Temple's inequality for a lattice exciton on the complete bipartite graph of 3 + 4 sites

The bonds ⟨ij⟩ are 1–4, 1–5, 1–6, 1–7, 2–4, 2–5, 2–6, 2–7, 3–4, 3–5, 3–6, 3–7. An electron hops with amplitude −t and a hole with −t′. They have energy U on the same site and V on bonded sites. Enclose the lowest eigenvalue E₀ for
  (a) t = 2; t′ = 3; U = −8; V = −2
  (b) t = 1; t′ = 4; U = −2; V = −1
  (c) t = 1; t′ = 4; U = −3; V = −2

Bounds on energies and overlaps are rounded outwards (lower ones down, upper ones up). Percentages come from the rounded numbers as printed.

(a) Let ψ depend on the particles' sites, in the order named. No off-diagonal element is positive, so by Perron–Frobenius some ground state is nonnegative and has every symmetry. Up to the site permutations (4 5 6 7), (1 2), (1 3) and (4 5), the amplitudes (with their weights) are ψ₁ on [1,1] (3), ψ₂ on [1,2] (6), ψ₃ on [1,4] (12), ψ₄ on [4,1] (12), ψ₅ on [4,4] (4), ψ₆ on [4,5] (12). The weight w counts the configurations that share an amplitude. H is symmetric for the squared norm Σ wψ², and ⟨H⟩ = Σ wψ(Hψ)/Σ wψ². On the amplitudes, H acts as
  (Hψ)₁ = −8ψ₁ − 12ψ₃ − 8ψ₄
  (Hψ)₂ = −12ψ₃ − 8ψ₄
  (Hψ)₃ = −3ψ₁ − 6ψ₂ − 2ψ₃ − 2ψ₅ − 6ψ₆
  (Hψ)₄ = −2ψ₁ − 4ψ₂ − 2ψ₄ − 3ψ₅ − 9ψ₆
  (Hψ)₅ = −6ψ₃ − 9ψ₄ − 8ψ₅
  (Hψ)₆ = −6ψ₃ − 9ψ₄

Delete row and column 3. What is left maps (4, 2, 4, 5, 3) to (−64, −32, −66, −76, −36), so none of its levels is below the smallest entry-by-entry ratio of the second vector to the first (Barta). By interlacing, the second level of these equations is at least β = −33/2. Then ⟨(H − E₀)(H − β)⟩ ≥ 0 gives E₀ ≥ ⟨H⟩ − σ²/(β − ⟨H⟩), for a state of variance σ² with ⟨H⟩ < β (Temple), while E₀ ≤ ⟨H⟩.

ψ = (4, 2, 2, 2, 3, 2) has Hψ = (−72, −40, −46, −47, −54, −30), and
  ⟨ψ|ψ⟩ = 48 + 24 + 48 + 48 + 36 + 48 = 252
  ⟨ψ|Hψ⟩ = −864 − 480 − 1104 − 1128 − 648 − 720 = −4944
  ⟨Hψ|Hψ⟩ = 15552 + 9600 + 25392 + 26508 + 11664 + 10800 = 99516
So ⟨H⟩ = −4944/252 = −412/21 ≤ −19.6190 and σ² = 99516/252 − (4944/252)² ≈ 9.9977. In terms of the three sums, Temple's bound is (β⟨ψ|Hψ⟩ − ⟨Hψ|Hψ⟩)/(β⟨ψ|ψ⟩ − ⟨ψ|Hψ⟩), so E₀ ≥ [−(33/2)·(−4944) − 99516]/[−(33/2)·252 + 4944] = −2990/131 ≥ −22.8245.

ψ = (13, 8, 8, 8, 10, 6) has Hψ = (−264, −160, −159, −158, −200, −120), and
  ⟨ψ|ψ⟩ = 507 + 384 + 768 + 768 + 400 + 432 = 3259
  ⟨ψ|Hψ⟩ = −10296 − 7680 − 15264 − 15168 − 8000 − 8640 = −65048
  ⟨Hψ|Hψ⟩ = 209088 + 153600 + 303372 + 299568 + 160000 + 172800 = 1298428
So ⟨H⟩ = −65048/3259 ≤ −19.9594 and σ² = 1298428/3259 − (65048/3259)² ≈ 0.0315. Then E₀ ≥ [−(33/2)·(−65048) − 1298428]/[−(33/2)·3259 + 65048] ≥ −19.9687. This state's squared overlap with the ground state is at least (β − ⟨H⟩)/(β − E₀) (Eckart), and so by the lower bound at least 0.997.

Hence −19.9687 ≤ E₀ ≤ −19.9594, a gap of 0.078% of the trial energy's depth below the best unsymmetrized configuration (at −8). Numerically (uncertified) E₀ ≈ −19.96128, so the lower bound has 80% of the slack.

(b) Now
  (Hψ)₁ = −2ψ₁ − 16ψ₃ − 4ψ₄
  (Hψ)₂ = −16ψ₃ − 4ψ₄
  (Hψ)₃ = −4ψ₁ − 8ψ₂ − ψ₃ − ψ₅ − 3ψ₆
  (Hψ)₄ = −ψ₁ − 2ψ₂ − ψ₄ − 4ψ₅ − 12ψ₆
  (Hψ)₅ = −3ψ₃ − 12ψ₄ − 2ψ₅
  (Hψ)₆ = −3ψ₃ − 12ψ₄

Delete row and column 3. What is left maps (2, 2, 5, 5, 4) to (−24, −20, −79, −70, −60), so β = −79/5.

ψ = (4, 3, 3, 3, 3, 2) has Hψ = (−68, −60, −52, −49, −51, −45), and
  ⟨ψ|ψ⟩ = 48 + 54 + 108 + 108 + 36 + 48 = 402
  ⟨ψ|Hψ⟩ = −816 − 1080 − 1872 − 1764 − 612 − 1080 = −7224
  ⟨Hψ|Hψ⟩ = 13872 + 21600 + 32448 + 28812 + 10404 + 24300 = 131436
So ⟨H⟩ = −7224/402 = −1204/67 ≤ −17.9701 and σ² = 131436/402 − (7224/402)² ≈ 4.0290. Then E₀ ≥ [−(79/5)·(−7224) − 131436]/[−(79/5)·402 + 7224] ≥ −19.8267.

ψ = (15, 13, 12, 12, 11, 10) has Hψ = (−270, −240, −217, −217, −202, −180), and
  ⟨ψ|ψ⟩ = 675 + 1014 + 1728 + 1728 + 484 + 1200 = 6829
  ⟨ψ|Hψ⟩ = −12150 − 18720 − 31248 − 31248 − 8888 − 21600 = −123854
  ⟨Hψ|Hψ⟩ = 218700 + 345600 + 565068 + 565068 + 163216 + 388800 = 2246452
So ⟨H⟩ = −123854/6829 ≤ −18.1364 and σ² = 2246452/6829 − (123854/6829)² ≈ 0.0259. Then E₀ ≥ [−(79/5)·(−123854) − 2246452]/[−(79/5)·6829 + 123854] ≥ −18.1476. This state's squared overlap with the ground state is at least 0.995.

Hence −18.1476 ≤ E₀ ≤ −18.1364, a gap of 0.069% of the trial energy's depth below the best unsymmetrized configuration (at −2). Numerically E₀ ≈ −18.1380, so the lower bound has 86% of the slack.

(c) Now
  (Hψ)₁ = −3ψ₁ − 16ψ₃ − 4ψ₄
  (Hψ)₂ = −16ψ₃ − 4ψ₄
  (Hψ)₃ = −4ψ₁ − 8ψ₂ − 2ψ₃ − ψ₅ − 3ψ₆
  (Hψ)₄ = −ψ₁ − 2ψ₂ − 2ψ₄ − 4ψ₅ − 12ψ₆
  (Hψ)₅ = −3ψ₃ − 12ψ₄ − 3ψ₅
  (Hψ)₆ = −3ψ₃ − 12ψ₄

Delete row and column 4. What is left maps (5, 4, 4, 1, 1) to (−79, −64, −64, −15, −12), so β = −16.

ψ = (4, 3, 3, 3, 3, 2) has Hψ = (−72, −60, −55, −52, −54, −45), and
  ⟨ψ|ψ⟩ = 48 + 54 + 108 + 108 + 36 + 48 = 402
  ⟨ψ|Hψ⟩ = −864 − 1080 − 1980 − 1872 − 648 − 1080 = −7524
  ⟨Hψ|Hψ⟩ = 15552 + 21600 + 36300 + 32448 + 11664 + 24300 = 141864
So ⟨H⟩ = −7524/402 = −1254/67 ≤ −18.7164 and σ² = 141864/402 − (7524/402)² ≈ 2.5912. Then E₀ ≥ [−16·(−7524) − 141864]/[−16·402 + 7524] = −1790/91 ≥ −19.6704.

ψ = (14, 12, 11, 11, 10, 9) has Hψ = (−262, −220, −211, −208, −195, −165), and
  ⟨ψ|ψ⟩ = 588 + 864 + 1452 + 1452 + 400 + 972 = 5728
  ⟨ψ|Hψ⟩ = −11004 − 15840 − 27852 − 27456 − 7800 − 17820 = −107772
  ⟨Hψ|Hψ⟩ = 205932 + 290400 + 534252 + 519168 + 152100 + 326700 = 2028552
So ⟨H⟩ = −107772/5728 ≤ −18.8149 and σ² = 2028552/5728 − (107772/5728)² ≈ 0.1445. Then E₀ ≥ [−16·(−107772) − 2028552]/[−16·5728 + 107772] ≥ −18.8663. This state's squared overlap with the ground state is at least 0.982.

Hence −18.8663 ≤ E₀ ≤ −18.8149, a gap of 0.33% of the trial energy's depth below the best unsymmetrized configuration (at −3). Numerically E₀ ≈ −18.8214, so the lower bound has 87% of the slack.